Bounds on Li₃H⁸⁺ (line, R = 1 bohr) carried over from other molecules

Two electrons move in the continuum around fixed nuclei: Li(1), Li(2), Li(3) and H lie on a line in that order, with spacing R, where R = 1. In atomic units Ĥ = h₁ + h₂ + 1/r₁₂, with h = −∇²/2 − 3/r_Li(1) − 3/r_Li(2) − 3/r_Li(3) − 1/r_H. Energies omit the nuclear repulsion, 3/1 + 2·9/1 + 3/2 + 9/2 + 3/3 = 28. The point group is C∞v, of whose rotations about the z axis only multiples of 45° are used to sort the states. How well do certified results for other charges and sizes bound the energy E of its lowest singlet and triplet, with no new integral?

Bounds are rounded outwards (lower ones down, upper ones up), with L/κ and its weighted sum rounded down and the cost of missing charge up. Percentages come from the printed numbers.

Let another molecule have the certified lower bound L, and fit on some of these centres when enlarged κ times. Scaling gives κT − ΣZ/r + 1/r₁₂ ≥ L/κ with its charges Z, where T is the kinetic energy. From a library of solved molecules of comparable charge and size, a linear program picks some, with weights w that use no more repulsion than Ĥ has (Σw ≤ 1), and leave a share t = 1 − Σwκ ≥ 0 of T. If charges totalling z are missing once w is rounded down, they and tT are bounded like a hydrogenic atom, which costs z²/t for singlets and 5z²/(8t) for triplets. Then E is at least Σ wL/κ less that cost. Each row names a molecule, its charges and the centres that it is put on, and κ is the first two centres' distance here over that in the molecule (rounded up if irrational).

singlets of diatomics | L | κ | Z at Li(1) | Z at Li(2) | Z at Li(3) | Z at H | L/κ | w
B₂⁸⁺ (5, 5) on Li(1), Li(2) | −34.558 | 1/1 = 1 | 5 | 5 | 0 | 0 | −34.558 | 0.2
B₂⁸⁺ (5, 5) on Li(2), Li(3) | −34.558 | 1/1 = 1 | 0 | 5 | 5 | 0 | −34.558 | 0.2
B₂⁸⁺ (5, 5) on Li(1), Li(3) | −29.508 | 2/2 = 1 | 5 | 0 | 5 | 0 | −29.508 | 0.4
B₂⁸⁺ (5, 5) on Li(2), H | −29.508 | 2/2 = 1 | 0 | 5 | 0 | 5 | −29.508 | 0.2
weighted sum |  | 1 | 3 | 3 | 3 | 1 | −31.5280 | 1

No charge is missing, so E ≥ −31.5280.

singlets of up to three centres | L | κ | Z at Li(1) | Z at Li(2) | Z at Li(3) | Z at H | L/κ | w
Li₂He⁶⁺ (3, 2, 3) on Li(1), Li(2), H | −13.951 | 1/1 = 1 | 3 | 2 | 0 | 3 | −13.951 | 0.149
Li₂He⁶⁺ (3, 2, 3) on H, Li(3), Li(1) | −13.951 | 1/1 = 1 | 3 | 0 | 2 | 3 | −13.951 | 0.004
Li₃⁷⁺ (3, 3, 3) on Li(1), Li(2), Li(3) | −15.872 | 1/1.5 = 2/3 | 3 | 3 | 3 | 0 | −23.808 | 0.346
Be₂Li⁹⁺ (4, 3, 4) on Li(1), Li(2), Li(3) | −29.642 | 1/0.8 = 1.25 | 4 | 3 | 4 | 0 | −23.714 | 0.375
Be₂Li⁹⁺ (4, 3, 4) on Li(2), Li(3), H | −29.642 | 1/0.8 = 1.25 | 0 | 4 | 3 | 4 | −23.714 | 0.086
B₃¹³⁺ (5, 5, 5) on Li(2), Li(3), H | −42.865 | 1/1 = 1 | 0 | 5 | 5 | 5 | −42.865 | 0.038
weighted sum |  | 479/480 | 2.997 | 2.995 | 2.994 | 0.993 | −22.9331 | 0.998

With z = 0.003 + 0.005 + 0.006 + 0.007 and t = 1/480, E ≥ −22.9331 − 0.2117 = −23.1448.

singlets of up to four centres | L | κ | Z at Li(1) | Z at Li(2) | Z at Li(3) | Z at H | L/κ | w
He₃⁴⁺ (2, 2, 2) on Li(1), Li(2), Li(3) | −9.624 | 1/1.25 = 0.8 | 2 | 2 | 2 | 0 | −12.030 | 5/24
He₃⁴⁺ (2, 2, 2) on Li(1), Li(2), Li(3) | −7.305 | 1/2 = 0.5 | 2 | 2 | 2 | 0 | −14.610 | 1/24
Be₃¹⁰⁺ (4, 4, 4) on Li(1), Li(2), Li(3) | −34.876 | 1/0.8 = 1.25 | 4 | 4 | 4 | 0 | −27.901 | 0.25
Li₃He⁹⁺ (3, 3, 3, 2) on Li(1), Li(2), Li(3), H | −22.412 | 1/1 = 1 | 3 | 3 | 3 | 2 | −22.412 | 0.5
weighted sum |  | 1 | 3 | 3 | 3 | 1 | −21.2963 | 1

No charge is missing, so E ≥ −21.2963. From above, the library's best singlet trial function for this shape, that of Li₃He⁹⁺ (3, 3, 3, 2) on Li(1), Li(2), Li(3), H, with κ = 1, has T ≤ 8.173, 1/r₁₂ ≤ 1.243 and Σ1/r ≥ 1.976 at Li(1), 4.324 at Li(2), 3.429 at Li(3) and 1.316 at H, so E ≤ 8.173 + (1.243 − 3·1.976 − 3·4.324 − 3·3.429 − 1.316) ≤ −21.087.

triplets of diatomics | L | κ | Z at Li(1) | Z at Li(2) | Z at Li(3) | Z at H | L/κ | w
BLi⁶⁺ (5, 3) on Li(2), H | −19.815 | 2/2.5 = 0.8 | 0 | 5 | 0 | 3 | −24.769 | 1/3
B₂⁸⁺ (5, 5) on Li(1), Li(2) | −34.001 | 1/1 = 1 | 5 | 5 | 0 | 0 | −34.001 | 2/15
B₂⁸⁺ (5, 5) on Li(2), Li(3) | −34.001 | 1/1 = 1 | 0 | 5 | 5 | 0 | −34.001 | 2/15
B₂⁸⁺ (5, 5) on Li(1), Li(3) | −29.508 | 2/2 = 1 | 5 | 0 | 5 | 0 | −29.508 | 13/45
O₂¹⁴⁺ (8, 8) on Li(1), Li(3) | −76.024 | 2/1.25 = 1.6 | 8 | 0 | 8 | 0 | −47.515 | 1/9
weighted sum |  | 1 | 3 | 3 | 3 | 1 | −31.1273 | 1

No charge is missing, so E ≥ −31.1273.

triplets of up to three centres | L | κ | Z at Li(1) | Z at Li(2) | Z at Li(3) | Z at H | L/κ | w
Li₂He⁶⁺ (3, 2, 3) on Li(1), Li(2), H | −13.885 | 1/1 = 1 | 3 | 2 | 0 | 3 | −13.885 | 0.1
Li₂He⁶⁺ (3, 2, 3) on H, Li(3), Li(1) | −13.885 | 1/1 = 1 | 3 | 0 | 2 | 3 | −13.885 | 0.1
He₃⁴⁺ (2, 2, 2) on Li(2), Li(3), H | −7.153 | 1/2 = 0.5 | 0 | 2 | 2 | 2 | −14.306 | 0.08
Li₃⁷⁺ (3, 3, 3) on Li(1), Li(2), Li(3) | −15.531 | 1/1.5 = 2/3 | 3 | 3 | 3 | 0 | −23.297 | 0.24
Be₃¹⁰⁺ (4, 4, 4) on Li(1), Li(2), Li(3) | −32.951 | 1/0.8 = 1.25 | 4 | 4 | 4 | 0 | −26.361 | 0.42
Be₃¹⁰⁺ (4, 4, 4) on Li(2), Li(3), H | −32.951 | 1/0.8 = 1.25 | 0 | 4 | 4 | 4 | −26.361 | 0.06
weighted sum |  | 1 | 3 | 3 | 3 | 1 | −22.1661 | 1

No charge is missing, so E ≥ −22.1661.

triplets of up to four centres | L | κ | Z at Li(1) | Z at Li(2) | Z at Li(3) | Z at H | L/κ | w
He₃⁴⁺ (2, 2, 2) on Li(1), Li(2), Li(3) | −9.038 | 1/1.25 = 0.8 | 2 | 2 | 2 | 0 | −11.298 | 5/24
He₃⁴⁺ (2, 2, 2) on Li(1), Li(2), Li(3) | −7.153 | 1/2 = 0.5 | 2 | 2 | 2 | 0 | −14.306 | 1/24
Be₃¹⁰⁺ (4, 4, 4) on Li(1), Li(2), Li(3) | −32.951 | 1/0.8 = 1.25 | 4 | 4 | 4 | 0 | −26.361 | 0.25
Li₃He⁹⁺ (3, 3, 3, 2) on Li(1), Li(2), Li(3), H | −21.552 | 1/1 = 1 | 3 | 3 | 3 | 2 | −21.552 | 0.5
weighted sum |  | 1 | 3 | 3 | 3 | 1 | −20.3161 | 1

No charge is missing, so E ≥ −20.3161. From above, the library's best triplet trial function for this shape, that of Li₃He⁹⁺ (3, 3, 3, 2) on Li(1), Li(2), Li(3), H, with κ = 1, has T ≤ 9.484, 1/r₁₂ ≤ 0.792 and Σ1/r ≥ 2.299 at Li(1), 3.608 at Li(2), 3.736 at Li(3) and 1.446 at H, so E ≤ 9.484 + (0.792 − 3·2.299 − 3·3.608 − 3·3.736 − 1.446) ≤ −20.099.

Solving this system directly shows the losses. In brackets is each bound's distance from the direct upper bound, relative to the ionization energy (the ion's ground energy, from a separate trial function, less this level's upper bound: −11.314 + 21.170 = 9.856 for ¹Σ⁺, −11.314 + 20.184 = 8.870 for ³Σ⁺):

spin | direct enclosure | direct, without electron repulsion | carried lower bounds | carried upper bound
singlet | [−21.171071, −21.170447] | −22.634 (15%) | −31.5280 (105%), −23.1448 (20%), −21.2963 (1.3%) | −21.087 (0.85%)
triplet | [−20.185512, −20.184939] | −21.012 (9.3%) | −31.1273 (123%), −22.1661 (22%), −20.3161 (1.5%) | −20.099 (0.97%)

The carried bounds alone put the triplet at least 0.7709 above the singlet.